Quantum bond vibrations in a C₁₃H₉⁺ skeleton with one four-membered ring, one six-membered ring and one seven-membered ring

In a Su–Schrieffer–Heeger model without Coulomb terms, 12 π electrons in all, each of spin ½, move on 13 carbon atoms, bonded along 1–2–3–4–5–6–7–8–3, 1–4, 6–13–12–11–10–9–7. The one-electron matrix h has −t on each of the 15 bonds, and each t is the coordinate of its own untruncated oscillator, with the potential (t − 1)²/κ and the quantum ω. In units of an unstrained bond's hopping, κ = 0.8 and ω = 0.05. Enclose the ground energy E, counted from the free oscillators' zero-point energy.

Bounds are rounded outwards (lower ones down, upper ones up), and both terms of a bond's energy are rounded so as to lower it. The tables' gaps come from the printed numbers.

At t = 1, det(x + h) = (x − 2)(x⁶ − x⁵ − 6x⁴ + 3x³ + 8x² − x − 1)(x⁶ + 3x⁵ − 2x⁴ − 9x³ + 5x + 1). The occupied Hückel levels are −2.444, −2.000, −1.442, −1.432, −0.892, −0.416, which before rounding give −17.254. A Lewis structure that doubles 2–3, 4–5, 6–13, 7–8, 9–10, 11–12, at t = 1.8, gives E ≤ −6·2.8 = −16.8.

At any geometry the electrons' energy is at least −tr|X| − μ, with X = h − μ, and tr|X| ≤ tr(A + XA⁻¹X)/2 for every matrix A > 0. That is quadratic in the t's, so H lies above a set of softened harmonic oscillators. For μ = 0 and a diagonal A, each atom adds −A/2. A bond gains −ct², with c the mean of 1/A on its two atoms, and its ground energy is −c/(1 − κc) + (ω/2)(√(1 − κc) − 1).
A = 2.3, as in McClelland's bound, gives E ≥ −13·1.15 − 15(0.6667 + 0.0049) = −25.024. Better, take A = 2.2 on the nine atoms with two bonds and 2.6 on the four atoms with three bonds:
five bonds of type 2–2: c = 5/11, 1 − κc = 7/11, energy −0.7143 − 0.0051
eight bonds of type 2–3: c = 60/143, 1 − κc = 95/143, energy −0.6316 − 0.0047
two bonds of type 3–3: c = 5/13, 1 − κc = 9/13, energy −0.5556 − 0.0042
So E ≥ −(9·2.2 + 4·2.6)/2 − 5·0.7194 − 8·0.6363 − 2·0.5598 = −24.907.

From above, relaxing the bonds to t = 1 + κp, with p the bond order, moves the levels to −3.50, −2.90, −2.14, −2.10, −1.38, −0.94, at an elastic cost of 4.363. From the unrounded levels, that determinant gives E ≤ −21.553, and mixing in states with one phonon and one electron–hole pair gives E ≤ −21.581 (40 ms). The unrounded levels' HOMO–LUMO gap goes from 0.634 to 1.414. The tables give upper minus lower bound relative to the upper bound's gain over Hückel, here 4.327. The choice A = |X|, with μ at the Fermi level, makes the inequality exact at one geometry. At the relaxed one its diagonal is 1.84, 1.84, 2.16, 2.16, 1.95, 2.26, 2.26, 1.95, 1.91, 2.00, 1.94, 2.00, 1.91. The first two rows are worked above, and each later bound is a separate certificate with a full matrix A.
A | E ≥ | gap
a number | −25.024 | 80%
by number of bonds | −24.907 | 77%
|X| with every t ≈ 1.46 | no bound: the oscillators are unstable | undefined
|X| at the relaxed geometry | −21.678 | 2.2%
optimized (0.2 s) | −21.676 | 2.2%

At the relaxed geometry the comparison potential touches the true one and is convex, so for classical nuclei that geometry is the global minimum (to 10⁻⁶ in energy). The optimized A leaves frequencies of 0.38, 0.55, 0.59, 0.60, 0.63, 0.64, 0.65, 0.68, 0.70, 0.72, 0.75, 0.79, 0.79, 0.82, 0.84 times ω. Against the determinant it loses 0.123, 0.92% of that in the potential's minimum and 99.08% in zero-point energy, while the phonon admixture gains 0.028. Uncertified:
bonds | Hückel p | relaxed t | mean t in the lower bound
1–2 | 0.82 | 1.73 | 1.71
1–4, 2–3 | 0.31 | 1.18 | 1.19
3–4 | 0.43 | 1.34 | 1.33
3–8, 4–5 | 0.75 | 1.64 | 1.63
5–6, 7–8 | 0.50 | 1.37 | 1.38
6–7 | 0.50 | 1.42 | 1.41
6–13, 7–9 | 0.58 | 1.47 | 1.46
9–10, 12–13 | 0.66 | 1.53 | 1.53
10–11, 11–12 | 0.63 | 1.51 | 1.50

one change | range of relaxed t | E ≥, relaxed A | E ≥, optimized A | E ≤ | gap
ω = 0.03 | as above | −21.628 | −21.628 | −21.570 | 1.3%
ω = 0.3 | as above | −22.301 | −22.261 | −21.703 | 13%
ω = 0.5 | as above | −22.799 | −22.701 | −21.785 | 20%
ω = 1 | as above | −24.045 | −23.720 | −21.948 | 38%
κ = 0.1 | 1.03 to 1.08 | −17.804 | −17.804 | −17.788 | 3.0%
κ = 0.2 | 1.06 to 1.17 | −18.355 | −18.355 | −18.324 | 2.9%
κ = 0.3 | 1.08 to 1.26 | −18.907 | −18.906 | −18.862 | 2.7%
κ = 1.2 | 1.24 to 2.12 | −23.913 | −23.910 | −23.781 | 2.0%
κ = 1.5 | 1.28 to 2.41 | unstable | −25.598 | −25.442 | 1.9%